Valence bonds for a Heisenberg magnet on a graph of five sites and seven bonds

Site i has spin sᵢ and spin vector Sᵢ (ħ = 1). Enclose the lowest level E₀ of total spin 1/2, for
  (a) H = 4S₁·S₂ + 3S₁·S₃ + 3S₁·S₄ + 4S₂·S₅ + 3S₃·S₄ + 3S₃·S₅ + 3S₄·S₅, with all spins 1/2
  (b) H = 2S₁·S₂ + S₁·S₃ + 2S₁·S₄ + 2S₂·S₅ + S₃·S₄ + 2S₃·S₅ + S₄·S₅, with all spins 1/2
  (c) H = 3S₁·S₂ + 2S₁·S₃ + 2S₁·S₄ + 3S₂·S₅ + 2S₃·S₄ + 2S₃·S₅ + 2S₄·S₅, with all spins 1/2

(a) Let (i j) be the singlet ↑ᵢ↓ⱼ − ↓ᵢ↑ⱼ, and let the unpaired spin point up. A basis is a = (1 2)(3 4), b = (2 3)(4 5), c = (1 2)(4 5), d = (1 4)(2 3), e = (2 5)(3 4). The operator Tᵢⱼ = ½ − 2Sᵢ·Sⱼ is 1 minus the swap, and crossed bonds reduce by (1 3)(2 4) = (1 2)(3 4) + (1 4)(2 3) and (1 3)↑₂ = (1 2)↑₃ + (2 3)↑₁. It turns a, b, c, d, e into
  T₁₂: 2a, −c, 2c, −a, −a
  T₁₃: a + d, b + c, b + c, a + d, −a − b − c − d
  T₁₄: −d, −d, a + b + c + d + e, 2d, a + b + c + d + e
  T₂₅: −e, −e, a + b + c + d + e, a + b + c + d + e, 2e
  T₃₄: 2a, −e, −a, −a, 2e
  T₃₅: a + c, b + e, a + c, −a − b − c − e, b + e
  T₄₅: −c, 2b, 2c, −b, −b
Here H = 23/4 + K/2 with K = −4T₁₂ − 3T₁₃ − 3T₁₄ − 4T₂₅ − 3T₃₄ − 3T₃₅ − 3T₄₅, and
  Ka = −20a + 4e
  Kb = −12b + c + 3d + 4e
  Kc = −7a − 10b − 27c − 7d − 7e
  Kd = 3a + 2b − c − 13d − e
  Ke = 4a − 20e

The characteristic polynomial is x⁵ + 92x⁴ + 3292x³ + 57168x² + 481152x + 1566720 = (x + 10)(x + 16)(x + 24)(x² + 42x + 408). The lowest root is −21 − √33 ≈ −26.7446. Hence E₀ = −19/4 − √33/2 ≈ −7.6223. The best single pairing, (1 3)(2 5), has −21/4, so resonance supplies about 31% of E₀.

(b) Here H = 11/4 + K/2 with K = −2T₁₂ − T₁₃ − 2T₁₄ − 2T₂₅ − T₃₄ − 2T₃₅ − T₄₅, and
  Ka = −9a − c + d + 2e
  Kb = −5b + c + 2d + e
  Kc = −5a − 5b − 13c − 4d − 4e
  Kd = 2a + b − 7d
  Ke = a − 2b − c − d − 10e

The characteristic polynomial is x⁵ + 44x⁴ + 748x³ + 6132x² + 24228x + 36936 = (x + 6)(x² + 16x + 54)(x² + 22x + 114). The factor x² + 22x + 114 first vanishes at −11 − √7 ≈ −13.65 and x² + 16x + 54 first vanishes at −8 − √10 ≈ −11.16. The lowest root is −11 − √7 ≈ −13.6458. Hence E₀ = −11/4 − √7/2 ≈ −4.0729. The best single pairing, (1 4)(2 5), has −3, so resonance supplies about 26% of E₀.

(c) Here H = 4 + K/2 with K = −3T₁₂ − 2T₁₃ − 2T₁₄ − 3T₂₅ − 2T₃₄ − 2T₃₅ − 2T₄₅, and
  Ka = −14a + 3e
  Kb = −8b + c + 2d + 3e
  Kc = −5a − 7b − 19c − 5d − 5e
  Kd = 2a + b − c − 9d − e
  Ke = 3a − 14e

The characteristic polynomial is x⁵ + 64x⁴ + 1590x³ + 19136x² + 111497x + 251328 = (x + 7)(x + 11)(x + 17)(x² + 29x + 192). The lowest root is −29/2 − √73/2 ≈ −18.7720. Hence E₀ = −13/4 − √73/4 ≈ −5.3860. The best single pairing, (1 3)(2 5), has −15/4, so resonance supplies about 30% of E₀.